Branching on symmetry in a 2-RDM bound: 7 electrons in 6 orbitals of the radical N#C[CH]S with its N–C2 bond stretched to 2.25 Å

The radical C₂H₂NS (SMILES N#C[CH]S, with its heavy atoms numbered from the left), with its N–C2 bond stretched from 1.16 to 2.25 Å. It lies in the xy plane. Bond lengths in Å: C2–C3 1.36. We keep 7 electrons in 6 atom-centred combinations of ROHF/6-31G* orbitals of the doublet, and freeze the other 30. They are 1 = s(N), 2 = pz(C2), 3 = pz(C3), 4 = p(N), 5 = pz(N), 6 = p′(N).

H = Σ h_pq E_pq + ½ Σ (pq|rs)(E_pq E_rs − δ_qr E_ps), where E_pq = a_p†a_q + b_p†b_q, and a and b annihilate up and down electrons. Our bounds are for this finite model, defined by these rounded integrals, with h_pq = h_qp, (pq|rs) = (qp|rs) = (rs|pq) and all others zero. All energies are in millihartree.
h11 = −3710, h22 = −1843, h33 = −1458, h44 = −3172, h55 = −3233, h66 = −3233, h16 = −56, h23 = −143, h25 = −8, h35 = −5
(11|11) = 687, (11|22) = 220, (11|33) = 143, (11|44) = 648, (11|55) = 667, (11|66) = 664, (22|22) = 600, (22|33) = 331, (22|44) = 221, (22|55) = 220, (22|66) = 260, (33|33) = 608, (33|44) = 144, (33|55) = 143, (33|66) = 158, (44|44) = 659, (44|55) = 610, (44|66) = 610, (55|55) = 699, (55|66) = 628, (66|66) = 702
(14|14) = 133, (15|15) = 137, (16|16) = 131, (23|23) = 6, (25|25) = 1, (26|26) = 6, (45|45) = 34, (46|46) = 33, (56|56) = 35
(11|16) = −7, (11|23) = −2, (11|25) = −4, (11|35) = 3, (22|16) = 37, (22|23) = −3, (22|25) = −6, (33|16) = 16, (33|23) = −8, (33|25) = −3, (33|35) = 1, (44|16) = 8, (44|23) = −2, (44|25) = −3, (44|35) = 2, (55|16) = 7, (55|23) = −2, (55|25) = −4, (55|35) = 3, (66|16) = 16, (66|23) = −4, (66|25) = −3, (66|35) = 3
(12|15) = −2, (12|26) = 1, (12|56) = 1, (13|15) = 1, (14|46) = 6, (15|56) = 6, (16|23) = −1, (16|25) = 2, (26|36) = −1, (26|56) = −1

We want a narrow window on the energy E of the lowest doublet. Does symmetry help more than further positivity conditions? The variational 2-RDM (two-electron reduced density matrix) lower bound, or bootstrap, is a semidefinite program. Its unknowns are the one- and two-body moments (expectation values), and it minimizes ⟨H⟩ under conditions that the true state meets. The moments that it finds, the minimizer, need not be those of any state. They can be taken real, and averaged over spin rotations and the changes of orbitals' signs that leave H unchanged. For an open shell, averaging over rotations makes the program smaller but the bound weaker. We start with the sum rules ⟨N⟩ = 7, ⟨E_pq N⟩ = 7⟨E_pq⟩ and ⟨S²⟩ = ¾, and with ⟨O†O⟩ ≥ 0 for every O that removes two electrons (the P condition), adds two (Q) or moves one (G). Our plan from the start is to branch on a symmetry. In the first step we compare that with some cheap conditions, and then we set a target for the gap. At each later step we try further conditions, going on to larger ones, up to a limit, if none gains much. We shortlist them by their results, and from that list keep the cheapest that meets the target, or else the cheapest that gains at least three quarters as much as the best.

For orbital 1, say, n1 = E11, m1 = 2 − n1, q1 = n1 − 1, S1 is its spin, and z1, s1 and d1 project on zero, single and double occupation. A configuration lists the number of electrons in each orbital. The upper bound comes from a trial state, here the lowest doublet eigenvector, at −12315.440. Its main configurations, with their weights rounded down, are 211210 67.3%, 202210 14.8%, 220210 14.4%, 211012 1.5%, 011212 0.61%, 202012 0.38%. Numbers are computed in floating point unless they are called proved. Proved bounds are rounded outwards. Unproved energies and gains can be off by 1 in their last digit, as we round them so that they add up. Working uses the printed numbers, an expectation value given without working uses the unrounded moments, and a 0 may be a small number rounded.

Step 1. P, Q and G give −12322.598, which leaves a gap of 7.158. We show a few of the moments, rounded, in units of 10⁻⁴. We mostly pick ones that differ a lot from the trial state's, or that a test below depends on.
moment | meaning | trial state | minimizer
m4 | holes in p(N) | 435 | 1911
n6 | electrons in p′(N) | 617 | 1877
S2·S5 | spin correlation of pz(C2) and pz(N) | −50 | −1262
S3·S5 | spin correlation of pz(C3) and pz(N) | 50 | −377
S3·S6 | spin correlation of pz(C3) and p′(N) | 0 | −518
E52 | an electron from pz(C2) to pz(N) | 536 | 794
E61 | an electron from s(N) to p′(N) | −27 | −90
Against the trial state, the minimizer changes the terms of H that move no electrons by −15.15. Among the others, it saves most on moving an electron from pz(C2) to pz(N) (−1.54), then an electron from s(N) to p′(N) (−0.71).

To find the numbered tests, we scan thousands of simple inequalities at the minimizer, and pick a few that it breaks, favouring short ones with a large estimated gain.

(1) An odd number of electrons in pz(C2), pz(C3) and pz(N) leaves a net spin. With Y = q2 + q3 + q5 and T = S2 + S3 + S5, Y + 2Tz is odd, so its square is at least 1, and averaging over rotations gives 3Y² + 4T² ≥ 3.
⟨Y²⟩ = ⟨3 − s2 − s3 − s5 + 2 q2q3 + 2 q2q5 + 2 q3q5⟩ = 30000 − 7115 − 7133 − 9782 + 2(−2853) + 2(−32) + 2(−4) = 192
⟨T²⟩ = ⟨¾ s2 + ¾ s3 + ¾ s5 + 2 S2·S3 + 2 S2·S5 + 2 S3·S5⟩ = ¾(7115) + ¾(7133) + ¾(9782) + 2(−5084) + 2(−1262) + 2(−377) = 4576.5
⟨3Y² + 4T² − 3⟩ = 3(192) + 4(4576.5) − 30000 = −11118, which is impossible. The trial state gives 3.5.

Erdahl's T1 condition is ⟨O†O + OO†⟩ ≥ 0 for any sum O of products of three annihilators. The three-body terms cancel. T2 is like T1, but for products of a creator followed by two annihilators. Braces limit O to some orbitals. Three sets in braces give the orbitals for each of O's three factors. Doublet or quartet limits O to that spin.
A condition's cost is its number of Lagrange multipliers: one for an equation or inequality, and r(r + 1)/2 for each spin block with r rows, which makes 2034 for P, Q and G. Its least eigenvalue is that of its matrix at the current minimizer, in the moments' units, with a row for each distinct product of operators. Its gain is the rise in the bound when we add it and solve again.
To search for good orbitals for a type of condition, we estimate the gains of many choices, solve with up to three of the most promising, and list the best. Other candidates may just take the orbitals of a numbered test. In all we solve with 10 conditions, and list 4.
condition | cost | least eigenvalue | gain
(1) for every choice of orbitals | 20 | – | 5.214
T1 on {2,3,4,5} | 220 | −463 | 5.431
doublet T2 on {1,4,6}†{1,5}{4,5} | 231 | −66 | 0.836
quartet T2 on {2,3,4,5} | 300 | −456 | 5.458

Now consider symmetry. Every term of H changes the number of electrons in {4}, {1,6} or {1,4,6} by an even amount, so an eigenstate can be taken to have a definite parity there, which is that of the number of singly occupied orbitals.
{4} is even in the trial state, which requires −s4 = 0. The minimizer has ⟨−s4⟩ = −1406, which shows that it mixes in the other parity.
{1,6} is even in the trial state, which requires s1 − s6 = 0. The minimizer has ⟨s1 − s6⟩ = 3 − 1173 = −1170, which shows that it mixes in the other parity.
{1,4,6} is even in the trial state, which requires four inequalities. The minimizer does worst on s1 − s4 + s6 ≥ 0, with ⟨s1 − s4 + s6⟩ = 3 − 1406 + 1173 = −230, which shows that it mixes in the other parity.

We can ask that a few orbitals have a positive reduced density matrix, with only the electron numbers and spins that the other orbitals can complete. Its higher moments are new unknowns, shared with any other condition on those orbitals.
We can add the density matrix of such a set with both parities, or branch: solve once with only its even states and once with only its odd ones, and take the lower of the two bounds.
orbitals | both parities | even | odd | gain
{4} | −12322.598 | −12318.548 | −12314.971 | 4.050
{1,6} | −12322.598 | −12319.695 | −12292.282 | 2.903
{1,4,6} | −12322.505 | −12322.405 | −12310.080 | 0.193
As planned, we branch. Going by the table, we pick {4}, which gains less than the best of the conditions above, even though we put a low cap on their cost. Adding all of T1 instead would gain 5.678 at a cost of 2695. The odd branch is already above the trial state, so only the even one needs more work, and its gap is 3.108. We set a target of 0.3. From now on, a density matrix keeps only the states that can occur in that branch.

Step 2.
moment | meaning | trial state | minimizer
z1 | s(N) empty | 89 | 114
S1·S5 | spin correlation of s(N) and pz(N) | −1 | 52
S2·S5 | spin correlation of pz(C2) and pz(N) | −50 | −230
S5·S6 | spin correlation of pz(N) and p′(N) | −1 | 221
E61² | a pair from s(N) to p′(N) | −1857 | −2040

The negative eigenvalues of the whole T1 matrix, over spin orbitals, add up to −1133 in those units, with most weight on products of the orbitals 235 (34%), 456 (28%), 156 (11%) and 234 (4%). Those of T2 add up to −3395, led by 6†56 (16%), 5†23 (11%), 5†46 (9%) and 2†25 (6%).

(2) W = S1·S4 − S1·S5 vanishes unless s(N) has an unpaired electron. If only orbital 4 has one too, W ≥ −¾, and if only 5 has, W ≥ −¼. If both have, W is 0 in the quartet and ±½√3 in the doublets. So, rounding down, W ≥ −⅞ s1.
⟨⅞ s1 + S1·S4 − S1·S5⟩ = ⅞(1) + 0 − 52 ≈ −51, which is impossible. The trial state gives 3.6.

(3) Let T = S1 + S6, the spin of s(N) and p′(N), and R = S − T. They must couple to spin ½, so T·S = ½(S² + T² − R²) is 0 if T² = 0, and otherwise has these ranges: T² = ¾, −¼ to ¾; T² = 2, −½ to 1. So T² − T·S ≥ 0.
⟨T·R⟩ = ⟨S1·S2 + S1·S3 + S1·S4 + S1·S5 + S2·S6 + S3·S6 + S4·S6 + S5·S6⟩ = −1 + (−1) + 0 + 52 + 2 + (−16) + 0 + 221 = 257
With T·S = T² + T·R, ⟨T² − T·S⟩ = ⟨−T·R⟩ = −257, which is impossible. The trial state gives 1.9.

(4) The spin of pz(N) can couple to p′(N) only while that holds one electron, and S5·S6 is −¾ in a singlet and ¼ in a triplet. So S5·S6 ≤ ¼ s6.
⟨¼ s6 − S5·S6⟩ = ¼(77) − 221 ≈ −202, which is impossible. The trial state gives 2.1.

A density matrix has a row for each allowed state. Higher moments are chosen to make the least eigenvalue as large as possible, even where kept conditions share them.
We solve with 14 conditions, and list 9.
condition | cost | least eigenvalue | gain
(3) alone | 1 | – | 1.379
(4) alone | 1 | – | 1.001
density matrix of {1,4,5} | 39 | −13 | 0.950
quartet T2 on {2,3,5} | 45 | −121 | 1.396
T2 on {1,6}†{5}{1,6} | 46 | −263 | 1.850
doublet T1 on {1,4}{4,6}{4,5,6} | 91 | −160 | 0.819
density matrices of {2,4,6}, {3,4,5} and {3,4,6} | 117 | −1.5 | 0.013
quartet T2 on {2,3,4,5} | 300 | −121 | 1.461
T1 on {3,5}{3,6}{1,2,4,6} | 406 | −155 | 1.453
We keep quartet T2 on {2,3,5}, and the gap falls to 1.712.

Step 3.
moment | meaning | trial state | minimizer
q5 | excess electrons in pz(N) | −10 | 71
s5 | pz(N) singly occupied | 9970 | 9859
z1 | s(N) empty | 89 | 113
S1·S5 | spin correlation of s(N) and pz(N) | −1 | 44
E61² | a pair from s(N) to p′(N) | −1857 | −2038

The negative eigenvalues of T1 add up to −773, led by 235 (18%), 255 (10%), 346 (9%) and 456 (9%). Those of T2 add up to −2532, led by 4†23 (8%), 1†15 (6%), 6†56 (3%) and 5†23 (3%).

T2′ extends T2 by letting each of its two squares add its own single annihilators, on any of the same orbitals, to O.
(5) This tests the spins and occupations of s(N) and pz(N) with the T2′ operators u = a1E15, v = m1a5 and w = E65a1, writing (u,v) for ⟨u†v + vu†⟩.
(u,u) = ⟨m1 − z1 − 2 S1·S5⟩ = 226 − 113 − 2(44) = 25
(v,v) = ⟨m1 + 2 z1⟩ = 226 + 2(113) = 452
(w,w) = ⟨1 − ½ m1 + q5 − ½ n6 − ½ m1q5 + ½ m1n6 − ½ q5n6 − 2 S5·S6⟩ = 10000 − ½(226) + 71 − ½(628) − ½(1) + ½(452) − ½(43) − 2(14) = 9820
(u,v) = ⟨½ m1 + z1⟩ = ½(226) + 113 = 226
(u,w) = ⟨½ E61m1 + E51E65⟩ = ½(8) + (−464) = −460
(v,w) = ⟨−½ E61m1 + ½ E51E65⟩ = −½(8) + ½(−464) = −236
For O = 19u − 9v + w, (O,O) = 361(25) + 81(452) + 9820 − 342(226) + 38(−460) − 18(−236) = −35067, which is impossible. The trial state gives 6527. Mixing in 35067/41594 ≈ 84% of the trial state would repair it, so alone it can close at most that much of the gap.

(6) An odd number of electrons in pz(C2), pz(C3) and pz(N) leaves a net spin. With Y = q2 + q3 + q5 and T = 2 S1 − S2 − S3 − S5, Y + 2Tz is odd, so 3Y² + 4T² ≥ 3.
⟨Y²⟩ = ⟨3 − s2 − s3 − s5 + 2 q2q3 + 2 q2q5 + 2 q3q5⟩ = 30000 − 6962 − 6975 − 9859 + 2(−3014) + 2(−27) + 2(−5) = 112
⟨T²⟩ = ⟨3 s1 + ¾ s2 + ¾ s3 + ¾ s5 − 4 S1·S2 − 4 S1·S3 − 4 S1·S5 + 2 S2·S3 + 2 S2·S5 + 2 S3·S5⟩ = 3(1) + ¾(6962) + ¾(6975) + ¾(9859) − 4(1) − 4(0) − 4(44) + 2(−5211) + 2(−58) + 2(39) = 7210
⟨3Y² + 4T² − 3⟩ = 3(112) + 4(7210) − 30000 = −824, which is impossible. The trial state gives 55.

We solve with 15 conditions, and list 8.
condition | cost | least eigenvalue | gain
(6) alone | 1 | – | 0.546
(5) alone | 1 | – | 0.838
T2 on {1,6}†{5}{1,6} | 46 | −73 | 1.198
density matrices of {2,4,6}, {3,4,5} and {3,4,6} | 117 | −0.18 | 0.003
doublet T1 on {3,5}{2,3,4}{2,4,5} | 171 | −118 | 0.120
quartet T2 on {1,2,5,6} | 300 | −7.0 | 0.192
T1 on {2,3}{3,5,6}{1,2,5,6} | 480 | −112 | 0.174
T2 on {1,3,5,6}†{1}{1,2,5,6} | 484 | −67 | 1.119
We keep T2 on {1,6}†{5}{1,6}, and the gap falls to 0.514.

Step 4.
moment | meaning | trial state | minimizer
m4 | holes in p(N) | 435 | 492
z1 | s(N) empty | 89 | 92
S2·S5 | spin correlation of pz(C2) and pz(N) | −50 | −80
E64² | a pair from p(N) to p′(N) | −2903 | −3033
E52m1 | an electron from pz(C2) to pz(N), times holes in s(N) | 9 | −62
Against the trial state, the minimizer changes the terms of H that move no electrons by +0.45. Among the others, it saves most on moving a pair from p(N) to p′(N) (−0.43), then an electron from s(N) to p′(N) (−0.35), then an electron from pz(C2) to pz(N) (−0.22).

The negative eigenvalues of T1 add up to −520, led by 236 (15%), 235 (8%), 455 (7%) and 255 (7%). Those of T2 add up to −2286, led by 4†23 (5%), 5†23 (4%), 1†12 (3%) and 1†13 (3%).

(7) This tests the amplitude for moving an electron from pz(C2) to pz(N) with the T2′ operators u = a1E12, v = a1E15, w = m1a2 and x = m1a5.
(u,u) = ⟨m1 − z1 − 2 S1·S2⟩ = 187 − 92 − 2(1) = 93
(v,v) = ⟨m1 − z1 − 2 S1·S5⟩ = 187 − 92 − 2(−1) = 97
(w,w) = ⟨m1 + 2 z1⟩ = 187 + 2(92) = 371
(x,x) = ⟨m1 + 2 z1⟩ = 187 + 2(92) = 371
(u,v) = ⟨−½ E52m1 + E51E12⟩ = −½(−62) + 8 = 39
(u,w) = ⟨½ m1 + z1⟩ = ½(187) + 92 = 185.5
(u,x) = 0
(v,w) = 0
(v,x) = ⟨½ m1 + z1⟩ = ½(187) + 92 = 185.5
(w,x) = 0
For O = 2u − 2v − w + x, (O,O) = 4(93) + 4(97) + 371 + 371 − 8(39) − 4(185.5) + 4(0) + 4(0) − 4(185.5) − 2(0) = −294, which is impossible. The trial state gives 25.1.

We solve with 22 conditions, and list 10.
condition | cost | least eigenvalue | gain
(7) alone | 1 | – | 0.010
doublet T1 on {2,5}{3,4,5}{3,4,5} | 120 | −41 | 0.077
T1 on {2}{1,5,6}{2,3,5} | 120 | −27 | 0.070
T2 on {2,3,6}†{5}{2,3,5} | 141 | −31 | 0.045
density matrices of {1,4,5}, {2,4,5}, {2,4,6} and {3,4,6} | 156 | −1.6 | 0.018
quartet T2 on {1,2,5,6} | 300 | −13 | 0.065
T2 on {1,3,5,6}†{1}{1,2,5,6} | 484 | −25 | 0.083
T1 on {1,2,4,5,6} | 875 | −13 | 0.150
T2′ on {1,6}†{1,5,6}{2,3,5} | 1126 | −33 | 0.105
quartet T2 on {1,2,3,5,6} | 1275 | −28 | 0.162
We keep T1 on {1,2,4,5,6}, and the gap falls to 0.364.

Step 5.
moment | meaning | trial state | minimizer
n6 | electrons in p′(N) | 617 | 672
m4n6 | holes in p(N) times electrons in p′(N) | 871 | 944
S2·S5 | spin correlation of pz(C2) and pz(N) | −50 | −72
E61 | an electron from s(N) to p′(N) | −27 | −34
E32q5 | an electron from pz(C2) to pz(C3), times excess electrons in pz(N) | −5 | −102

The negative eigenvalues of T1 add up to −680, led by 236 (10%), 246 (9%), 346 (8%) and 255 (8%). Those of T2 add up to −2444, led by 4†23 (5%), 5†23 (4%), 1†12 (3%) and 3†34 (3%).

(8) An odd number of electrons in s(N) and p(N) leaves a net spin. With Y = m1 + m4 − 2 n6 + 1 and T = S1 − S4, Y + 2Tz is odd, so 3Y² + 4T² ≥ 3.
⟨Y²⟩ = ⟨1 + 3 m1 + 3 m4 + 2 z1 + 2 z4 + 8 d6 + 2 m1m4 − 4 m1n6 − 4 m4n6⟩ = 10000 + 3(184) + 3(483) + 2(91) + 2(242) + 8(320) + 2(1) − 4(368) − 4(944) = 9981
⟨T²⟩ = ⟨¾ s1 + ¾ s4 − 2 S1·S4⟩ = ¾(3) + ¾(0) − 2(0) = 2.25
⟨3Y² + 4T² − 3⟩ = 3(9981) + 4(2.25) − 30000 = −48, which is impossible. The trial state gives 6.4.

(9) This tests the amplitude for moving an electron from pz(C2) to pz(C3) with the T2′ operators u = E25a5, v = E35a5, w = a1E15 and x = m1a5.
(u,u) = ⟨½ − ½ s5 − ½ q2q5⟩ = 36
(v,v) = ⟨½ − ½ s5 − ½ q3q5⟩ = 30
(w,w) = ⟨m1 − z1 − 2 S1·S5⟩ = 96
(x,x) = ⟨m1 + 2 z1⟩ = 365
(u,v) = ⟨−½ E32q5⟩ = 51
(u,w) = ⟨½ E52m1 − ½ E51E12⟩ = −35
(u,x) = ⟨½ E52m1⟩ = −30
(v,w) = ⟨½ E53m1 − ½ E51E13⟩ = 7
(v,x) = ⟨½ E53m1⟩ = −11
(w,x) = ⟨½ m1 + z1⟩ = 183
For O = 5u − 5v + 4w − 2x, (O,O) = 25(36) + 25(30) + 16(96) + 4(365) − 50(51) + 40(−35) − 20(−30) − 40(7) + 20(−11) − 16(183) = −2132, which is impossible. The trial state gives 1039.

We solve with 15 conditions, and list 8.
condition | cost | least eigenvalue | gain
(9) with any coefficients | 10 | −31 | 0.016
(8) for every choice of orbitals | 60 | – | 0.006
density matrices of {1,4,5}, {2,4,6}, {3,4,6} and {4,5,6} | 156 | −0.09 | 0.000
doublet T1 on {2,3}{3,5}{1,2,5,6} | 253 | −57 | 0.061
T2 on {1,6}†{1,3}{2,3,5} | 308 | −29 | 0.055
T1 on {1,2}{1,3,5}{3,5,6} | 370 | −37 | 0.071
density matrix of {1,2,3,5} | 836 | −1.6 | 0.118
quartet T2 on {1,2,3,5,6} | 1275 | −25 | 0.126
We keep T1 on {1,2}{1,3,5}{3,5,6}, and the gap falls to 0.293.

That meets the target. Without branching, the same additions and the density matrix of {4} with both parities would leave 1.427. For comparison, the even branch would leave 1.416 with all of T1 at a cost of 2695, or 0.048 with all of T2′ at a cost of 30201.

For the member of the multiplet with Sz = S, which S₊ annihilates, instead of the average over rotations, P, Q and G alone would cost 5772 and leave an energy gap of 0.339.

For the conditions that we kept, the Lagrange multipliers write H as a constant plus terms with nonnegative expectation values (a sum-of-squares certificate, too long to print). Rounding them and the trial state, checking in exact arithmetic and rounding the result outwards proves that the odd branch is at least −12314.971, and that −12315.733 ≤ E ≤ −12315.439.
Evaluating the certificate in the trial state shows where the remaining gap is, rounded so as to add up: 0.006 in P, 0.074 in Q, 0.118 in G, 0.005 in quartet T2 on {2,3,5}, 0.030 in T2 on {1,6}†{5}{1,6}, 0.019 in T1 on {1,2,4,5,6} and 0.041 in T1 on {1,2}{1,3,5}{3,5,6}. The other condition has under 0.001.